Casimir bounds for V₈ as a triple cubane

All 8 sites are V⁴⁺ (s = 1/2). H = Σ J Sᵢ·Sⱼ over 16 bonds (model values, cm⁻¹):
J = 100 on 1–2, 1–3, 1–4, 2–3, 2–4, 3–4, 3–5, 3–6, 4–5, 4–6, 5–6, 5–7, 5–8, 6–7, 6–8, 7–8
Bound E₀, the lowest of its 256 energies, by splitting H into solvable pieces.

Bounds are rounded outwards (lower ones down, upper ones up). Gaps, the slack and its shares come from the printed numbers.

If H is a sum of pieces, E₀ is at least the sum of their lowest eigenvalues. S(A) sums the spins on the sites A, so S(A)² = Σ s(s+1) + 2Σ Sᵢ·Sⱼ. Two such spins of sizes a and b, coupled to c (written a ⊗ b → c), have S(A)·S(B) = [c(c+1) − a(a+1) − b(b+1)]/2. Images are under the 32 symmetries generated by (7 8), (5 6), (3 4), (1 2) and (1 7)(2 8)(3 5)(4 6).

Minimizing each bond, E₀ ≥ −16×100×(1/2)×(1/2 + 1) = −1200. That would need S₃·S(1,2,4,5,6) = −5×0.75 = −3.75, below its minimum −1.75.

A star is a site with some of its neighbours. A linear program shares the couplings among stars:
  50 S₃·S(1,2,4,5,6) ≥ −50×(1/2)×(5/2 + 1) = −87.5; likewise S₄·S(1,2,3,5,6), S₅·S(3,4,6,7,8) and S₆·S(3,4,5,7,8)
  50 S₁·S(2,3,4) ≥ −50×(1/2)×(3/2 + 1) = −62.5; likewise S₂·S(1,3,4), S₇·S(5,6,8) and S₈·S(5,6,7)
Pairs in several pieces get their full J: 2×50 = 100 on 1–2, 1–3, 3–4, 3–5 (and pairs equivalent by symmetry). So E₀ ≥ −4×87.5 − 4×62.5 = −600. No weights do better: ⟨Sᵢ·Sⱼ⟩ = −0.25 on 1–2, 3–4, 3–5, 3–6, 4–5, 4–6, 5–6, 7–8; −0.5 on 1–3, 1–4, 2–3, 2–4, 5–7, 5–8, 6–7, 6–8 obeys all such inequalities at this energy. But it makes S(1,2,3,4)² = 3 + 2×(−2×0.25 − 4×0.5) = −2, below its minimum 0.

Adding triangles and tetrahedra:
  25 S₃·S(1,2,5,6) ≥ −25×(1/2)×(2 + 1) = −37.5; likewise S₄·S(1,2,5,6), S₅·S(3,4,7,8) and S₆·S(3,4,7,8)
  25 S(1,2,3,4)² ≥ 0; likewise S(5,6,7,8)²
  25 S(3,4,5,6)² ≥ 0
  12.5 S(1,2,3)² ≥ 12.5×(1/2)×(3/2) = 9.375; likewise S(1,2,4)², S(5,7,8)² and S(6,7,8)²
Pairs in several pieces get their full J: 50 + 2×25 = 100 on 1–2, 1–3, 3–5; 2×50 = 100 on 3–4 (and pairs equivalent by symmetry). Subtract the squares' s(s+1) terms, 450×0.75 = 337.5. So E₀ ≥ −4×37.5 + 4×9.375 − 337.5 = −450. Bicliques such as S(3,4)·S(1,2,5,6) gain nothing.

S(A)², S(B)² and S(A)·S(B) commute, so mixed pieces are solvable too, bonded or not:
  50 S(3,4)·S(1,2,5,6) + 50 S(3,4)² is least at 1 ⊗ 2 → 1: 50×(−3) + 50×2 = −50 [2 images]
  25 S(1,2,3)² ≥ 25×(1/2)×(3/2) = 18.75; likewise S(1,2,4)², S(5,7,8)² and S(6,7,8)²
Pairs in several pieces get their full J: 2×50 = 100 on 1–2, 1–3, 3–5 (and pairs equivalent by symmetry). Subtract the squares' s(s+1) terms, 500×0.75 = 375. So E₀ ≥ −2×50 + 4×18.75 − 375 = −400.

Any state's mean energy bounds E₀ from above. A collinear state with 3, 4, 7, 8 down frustrates 1–2, 3–4, 5–6, 7–8 and gives −12×25 + 4×25 = −200. In a coupled state Sᵢ acts as gᵢS(A) (projection theorem), with g = 1 at first. Joining A to B adds the energy K times the product S(A)·S(B), where K = Σ J gᵢgⱼ over the bonds between them:
  Align S(2,5,6) to 3/2: g = 1/3, inner bonds 100×0.25 = 25.
  Align S(3,4,7) to 3/2: g = 1/3, inner bonds 100×0.25 = 25.
  S₁ with S(3,4,7), 1/2 ⊗ 3/2 → 1: product (2 − 0.75 − 3.75)/2 = −1.25, K = 2×100×(1/3) = 200/3, energy −250/3; g scales by (0.75 − 1.25)/2 = −1/4 and 5/4.
  S(1,3,4,7) with S₈, 1 ⊗ 1/2 → 3/2: product (3.75 − 2 − 0.75)/2 = 0.5, K = 100×(5/12) = 125/3, energy 125/6; g scales by (2 + 0.5)/3.75 = 2/3 and 1/3.
  S(1,3,4,7,8) with S(2,5,6), 3/2 ⊗ 3/2 → 0: product (0 − 3.75 − 3.75)/2 = −3.75, K = 100×(−1/6)×(1/3) + 8×100×(5/18)×(1/3) + 2×100×(1/3)×(1/3) = 2450/27, energy −6125/18.
So E₀ ≤ 2×25 − 250/3 + 125/6 − 6125/18 = −3175/9, with S = 0.

method | certified E₀ | relative gap to −364.57
16 bonds | ≥ −1200.00 | 229%
+ 120 stars | ≥ −600.00 | 65%
+ 15 triangles and tetrahedra | ≥ −450.00 | 23%
+ 27 bicliques | ≥ −450.00 | 23%
6 pieces as above | ≥ −400.00 | 9.7%
SDP, ⟨O†O⟩ ≥ 0 for O linear in the spins (6 moments, <0.1 s) | ≥ −600.01 | 65%
SDP, O quadratic (29 moments, <0.1 s) | ≥ −365.10 | 0.15%
collinear | ≤ −200.00 | 45%
coupled | ≤ −352.77 | 3.2%
diagonalization (blocks ≤ 28, <0.1 s) | −364.58 to −364.57 | 0

Uncertified ⟨Sᵢ·Sⱼ⟩, averaged over images, in the ground state (coupled state in brackets): 0.250 (0.208) on 1–2, −0.438 (−0.382) on 1–3, 0.250 (0.250) on 3–4, −0.286 (−0.347) on 3–5. The last split's slack, −364.57 + 400 = 35.43, divides among its pieces by how far their means in that state (from unrounded correlations) exceed their minima:
piece | mean | minimum | share with images
25 S(1,2,3)² | 24.96 | 18.75 | 70%
50 S(3,4)·S(1,2,5,6) + 50 S(3,4)² | −44.7 | −50 | 30%

Diagonalization finds S = 0 for the ground state. It puts other total spins, led by 1, above −313.66, so at least 50.91 cm⁻¹ higher.